A spin glass with local fields on the maple-leaf lattice, repeating every 24 sites

The infinite maple-leaf lattice consists of the integer points (x, y) with x + 3y not divisible by 7, with metric R² = x² + xy + y². Spins σ = ±1 have H = −Σ J σσ′ − Σ η σ, with bonds on the pairs at R² = 1. The couplings have periods (6,−2) and (2,4). A cell's sites are a (4,−1), b (5,−1), c (1,0), d (2,0), e (3,0), f (4,0), g (5,0), h (0,1), i (1,1), j (2,1), k (3,1), l (5,1), m (6,1), n (0,2), o (2,2), p (3,2), q (4,2), r (5,2), s (6,2), t (1,3), u (2,3), v (3,3), w (4,3), x (1,4). Two letters name a bond, which may cross into the next cell. Unless listed, J = 1 and η = 0.

Sample 1: J = −1 on af, bf, cd, dj, ek, fg, gh, jk, mr, ms, sx, tu, ux, vw; η = −1 on i, w, x; η = −2 on c, e, q, t; η = 2 on g.
Sample 2: J = −1 on bh, cw, dj, fk, ij, op, pu, uv; η = −1 on e, f, m; η = 1 on g; η = −2 on b, q, x; η = 2 on n, r.
Sample 3: J = −1 on ab, ae, bh, ci, gn, hi, hn, ms, qr, qw, rs, ux; η = −1 on x; η = 1 on g, o, s, u; η = −2 on h, v.
Sample 4: J = −1 on af, bh, bx, cw, ej, ek, gl, mn, mr, mt, ot, st; η = −1 on d, e, q; η = 1 on k, m, o; η = −2 on c, f, w, x; η = 2 on r, t.

Bound each sample's ground-state energy per cell, E₀, over all configurations of the infinite lattice.

Per cell, E = −S + 2W, where S is the sum of the strengths |J| and |η|, and W is that sum over the broken (positive) terms. A loop with a negative product of J, or a path [a…b] with a negative product of J and its two end fields, must break one of these terms. If such loops and paths are weighted so that those through each term add to at most its strength, their total weight is at most W. Those tried here repeat no letter, paths have at most 6 terms, and loops must close in the infinite lattice.

Sample 1 has S = 73. Its shortest candidates have 3 terms (aef, asx, bgh, cdi, cdw, cvw, dej, dij, efk, ghn, jko, lmr, mst, otu, qvw, stx), and the best weights give W ≥ 10. Breaking as, cd, dj, ef, gh, jk, lm, ot, st, vw in every cell would pay for these, but gives ejok no break. Allowing up to 4, 5 terms (44, 118 candidates) gives 12, 14.
The certificate puts weight 1 on aef, asx, bgh, cdi, dej, jko, lmr, mst, otu, qvw, [gni], [glq], [cvux], [ekpq]. So E₀ ≥ −73 + 2·14 = −45.
Setting σ = +1 only on f, k breaks cd, dj, ef, gh, ko, kp, mr, ms, sx, tu, ux, vw, g (a single letter is a field), so W = 14 and E₀ = −45. The shortest loops and paths proved 71% of W. A ground state can break terms with spare strength only at zero density, and here these are ab, bf, bx, ch, cw, dw, fg, fk, hi, hn, ij, ln, mn, op, pu, pv, qr, rs, rw, tx, c, e, t, w.

Sample 2 has S = 74. Its shortest candidates have 3 terms ([bg], [fg], [mn], [mr], [qr], bgh, cdw, cvw, dej, efk, kop), and the best weights give W ≥ 8. Breaking bg, cw, de, ef, fg, ko, qr, m in every cell would pay for these, but gives aekf no break. Allowing up to 4, 5, 6 terms (38, 111, 329 candidates) gives 10, 11, 12.
The certificate puts weight 1 on bgh, cvw, dej, efk, kop, [fgn], [glm], [nlq], [basr], [qpux], [rmsx], ijotmn. So E₀ ≥ −74 + 2·12 = −50.
Setting σ = −1 only on a, b, e, f, j, k, m, o, s, t, u, x breaks bg, cw, de, fg, fk, kp, lm, mn, mr, rs, q, so W = 12 and E₀ = −50. The shortest loops and paths proved 67% of W.

Sample 3 has S = 69. Its shortest candidates have 3 terms ([gh], [sx], [uv], abf, abx, aef, bgh, cdi, gln, lqr, mst, qvw, tux), and the best weights give W ≥ 11. Breaking ab, af, cd, gh, gl, lq, ms, qv, sx, tu, uv in every cell would pay for these, but gives bgnh no break. Allowing up to 4, 5 terms (44, 105 candidates) gives 25/2, 13.
The certificate puts weight 1 on abx, aef, bgh, gln, lqr, mst, qvw, tux, [sx], [uv], cdih, [opv], cijdw. So E₀ ≥ −69 + 2·13 = −43.
Setting σ = −1 only on a, h, s, x breaks af, bx, ch, ci, gh, gn, qr, qw, st, tx, s, v, so W = 13 and E₀ = −43. The shortest loops and paths proved 85% of W.

Sample 4 has S = 78. Its shortest candidates have 3 terms ([cw], [fk], [mr], [mt], [ot], [qr], [rw], [tx], abf, abx, aef, bgh, cdw, cvw, dej, efk, gln, lmn, lmr, mrs, otu, stx), and the best weights give W ≥ 13. Breaking ab, ae, bg, cw, de, fk, ln, mr, mt, ot, qr, rw, tx in every cell would pay for these, but gives bfgh no break. Allowing up to 4, 5 terms (65, 185 candidates) gives 15, 16.
The certificate puts weight 1 on abx, bgh, cdw, efk, lmn, mrs, [mt], [rw], [tx], deji, oput, [djk], [eaf], [oux], [rqw], [fglq]. So E₀ ≥ −78 + 2·16 = −46.
Setting σ = +1 only on m, t breaks af, bh, bx, cw, ej, ek, gl, lm, ms, mt, tu, tx, k, o, r, so W = 16 and E₀ = −46. The shortest loops and paths proved 81% of W. Strength is spare on as, bf, ch, ci, cv, gn, hi, hn, in, jo, ko, kp, lr, pq, pv, qv, st, sx, uv, vw, c.

All this took 0.3 s, with the cell's loops and paths already listed.